Temple's bound by hand for the lowest S level of charges −3, −1, +7 with masses 2, 1, ∞

Particles 1, 2 and 3 have charges −3, −1, +7 and masses 2, 1, ∞, and move in continuous space. With ħ = 1,
H = p₁²/4 + p₂²/2 − 21/r₁ − 7/r₂ + 3/r₁₂,
where r₁ and r₂ are measured from particle 3.
The S sector has L = 0 and even parity. Its continuum starts at E∞ = −441, the 1s energy of the pair (1, 3). Enclose its lowest level E₁ with a single exponential, relative to the binding energy B = E∞ − E₁.

Bounds are rounded outwards (lower ones down, upper ones up). Gaps and the final percentages come from the printed numbers.

The next level. Removing the positive term 3/r₁₂ lowers the first levels to −465.5 (1s1s), −447.125 (1s2s) and −443.722… (1s3s). On 1s1s and 1s2s, r₁₂ has the matrix D ≈ [0.21814, −0.079024; −0.079024, 0.85812], and by Cauchy–Schwarz 1/r₁₂ is at least the operator that is D⁻¹ on them and 0 elsewhere (Bazley's projection). Adding 3D⁻¹ to their energies gives [−451.273, 1.310; 1.310, −443.508], with eigenvalues −451.488 and −443.293. 1s3s and the higher states stay put, so, rounding down, E₂ ≥ −443.73. With no level in between, (H − E₁)(H + 443.73) ≥ 0, which is Temple's E₁ ≥ ⟨H⟩ − σ²/(−443.73 − ⟨H⟩) for a state with ⟨H⟩ < −443.73 and variance σ².

An uncorrelated function. Take φ = exp(−42r₁ − 1.5r₂), with θᵢ the angle at particle i:
Hφ/φ = −442.125 − 5.5/r₂ + 3/r₁₂.
Here ⟨1/r₂⟩ = 1.5 and ⟨1/r₁₂⟩ = 36498/24389, so ⟨H⟩ ≈ −442.1250 − 8.2500 + 4.4895 = −445.8855, which rounds up to −445.88. Also ⟨1/r₁₂²⟩ ≈ 4.440, ⟨1/r₂²⟩ = 4.5 and ⟨1/(r₂r₁₂)⟩ = 3591/841. The covariances of 1/r₂ and 1/r₁₂ are
[2.250, 2.025; 2.025, 2.201].
Weighted by the coefficients in Hφ/φ, the diagonal gives 68.06 + 19.81 and the cross terms −66.83, so σ² ≈ 21.0. Subtracting 21.0/2.15 gives −455.65 ≤ E₁ ≤ −445.88.

A correlated function. Take φ = exp(−42r₁ − 1.5r₂ + 0.05r₁₂):
Hφ/φ ≈ −442.1269 − 5.5/r₂ + 2.925/r₁₂ + 1.05 cos θ₁ + 0.075 cos θ₂.
Here ⟨1/r₂⟩ ≈ 1.4501, ⟨1/r₁₂⟩ ≈ 1.4467, ⟨cos θ₁⟩ ≈ 0.035636 and ⟨cos θ₂⟩ ≈ 0.99781, so ⟨H⟩ ≈ −442.1269 − 7.9756 + 4.2316 + 0.0374 + 0.0748 = −445.7587, which rounds up to −445.758. The covariances of 1/r₂, 1/r₁₂, cos θ₁ and cos θ₂ are
[2.104, 1.899, 0.04521, −0.01204; 1.899, 2.058, −4.217e-4, −0.01181; 0.04521, −4.217e-4, 0.3331, −2.811e-4; −0.01204, −0.01181, −2.811e-4, 2.517e-4].
Weighted by the coefficients in Hφ/φ, the diagonal gives 63.6 + 17.6 + 0.4 + 0.000001 and the cross terms −61.6, so σ² ≈ 20.0. Subtracting 20.0/2.028 gives −455.62 ≤ E₁ ≤ −445.758.

For scale, a separate calculation with 111 Hylleraas terms gives −449.2158 ≤ E₁ ≤ −449.2132, whose upper end gives B ≈ 8.21. These are several choices of exp(−αr₁ − βr₂ + γr₁₂), some tuned on a coarse grid:
choice | α, β, γ | E₁ ≤ | σ² | E₁ ≥ | gap/B
hydrogenic | 42, 7, 0 | −445.29 | 359.8 | −676 | 28
tuned for ⟨H⟩ at γ = 0 | 42, 4, 0 | −449.17 | 55.6 | −459.40 | 1.2
tuned for Temple at γ = 0 | 42, 1.5, 0 | −445.88 | 21.0 | −455.65 | 1.2
tuned for ⟨H⟩ | 42, 4, 0 | −449.17 | 55.6 | −459.40 | 1.2
tuned for Temple | 42, 1.5, 0.05 | −445.758 | 20.0 | −455.62 | 1.2
exact cusps | 42, 7, 2 | −447.95 | 569.6 | −583 | 16

One more term, ψ = (1 + t f) exp(−42r₁ − 1.5r₂ + 0.05r₁₂), with t chosen for the lower bound:
f | t | E₁ ≤ | σ² | E₁ ≥ | gap/B
r₁₂² | −0.016 | −445.843 | 20.38 | −455.49 | 1.2
The table leaves out f = r₁₂, r₁r₂ cos θ₃, (r₁ − r₂)², r₁r₂, r₁, r₂, r₂² and (r₁₂ − r₂), each of which removes under 3% of the lower bound's error. For f = r₁₂², in Lehmann's form, E₁ ≥ −443.73 + ‖(H + 443.73)ψ‖²/⟨ψ|H + 443.73|ψ⟩ ≈ −443.73 − (24.11 + 38.04t + 923.4t²)/(2.029 + 0.4488t − 6.675t²), which at t = −0.016 is at least −455.49.

Measured from −449.2132, that function's upper bound is 41% of B higher and its lower bound 76% lower, against 200% without repulsion. Bazley's small matrix itself gives E₁ ≥ −451.49, which is 28% lower, and so beats every Temple bound from these one- and two-term functions.